Gap of a frustration-free condensate with 4 modes

N bosons with annihilators a, b, c, d have the Hamiltonian H/N, where H = B₁†B₁ + B₂†B₂ + B₃†B₃ + B₄†B₄ + B₅†B₅ and
B₁ = 2a² − ab
B₂ = ab − cd
B₃ = b² − 4d²
B₄ = 2bd − c²
B₅ = cd − 2d²
Bound the least nonzero level Δ as N → ∞.

All bounds are rounded outwards (lower ones down, upper ones up). The percentage width comes from the printed bounds.

H is a sum of positive terms hᵢⱼ, one for each pair of particles. On monomials in the creation operators it acts by differentiation, and is an integer matrix. Two particles: H = [[8,−2,0,0,0], [−4,2,0,−1,0], [0,0,2,0,−8], [0,−1,0,2,−4], [0,0,−8,−2,40]] on a²,ab,b²,cd,d²; H = [[4,−4], [−2,2]] on bd,c²; and H = 0 on any other pair. So a pair term has norm at most 41.809.

Upper bounds. A condensate φ on which every B vanishes has zero energy. Move one boson to an eigenvector of the weighted sum of ∇B∇Bᵀ/|φ|². That state is an eigenstate of H/N up to an error of order 1/√N, so each nonzero eigenvalue x is at least Δ. For example, by amplitudes a:b:c:d,
1:2:2:1 has [[8,0,−2,−4], [0,22,−9,−26], [−2,−9,18,−16], [−4,−26,−16,88]]/10, x(100x³ − 1360x² + 3907x − 2432) = 0, so Δ ≤ 0.8680.

Lower bounds. H² sums products of pair terms that coincide (≥ 0), share one particle (T) or are disjoint (R ≥ 0). If T + tR ≥ κH for n particles and some fixed t, averaging over the n-subsets of N particles gives T + tR(n − 3)/(N − 3) ≥ κH(N − 2)/(n − 2). For large N the left side is at most H², so Δ ≥ κ/(n − 2).

Lower bounds on Δ as n grows. Knabe's version uses only the n-particle gap ε and the pair term's norm, and the other columns are κ/(n − 2):
n | largest matrix | gap ε of H ≥ | Knabe (ε − 41.809)/(n − 2) | t = 0 | t = 1 | t = 100 | seconds
3 | 20 | 0.0835 | none | fails (≈ −15) | fails (≈ −15) | fails (≈ −15) | 0.01
4 | 35 | 0.5479 | none | fails (≈ −8.6) | fails (≈ −7.4) | fails (≈ −3.7) | 0.02
5 | 56 | 1.201 | none | fails (≈ −6.2) | fails (≈ −4.8) | 0.728 | 0.03
7 | 120 | 3.133 | none | fails (≈ −4.0) | fails (≈ −2.4) | 0.836 | 0.06
10 | 286 | 5.417 | none | fails (≈ −2.5) | fails (≈ −0.61) | 0.851 | 0.3

So 0.851 ≤ Δ ≤ 0.8680, a width of 2.0% of the upper bound. A worst state (uncertified) at n = 10, t = 100 has mean composition 18:37:36:9%, against 10:40:40:10% for the best condensate above.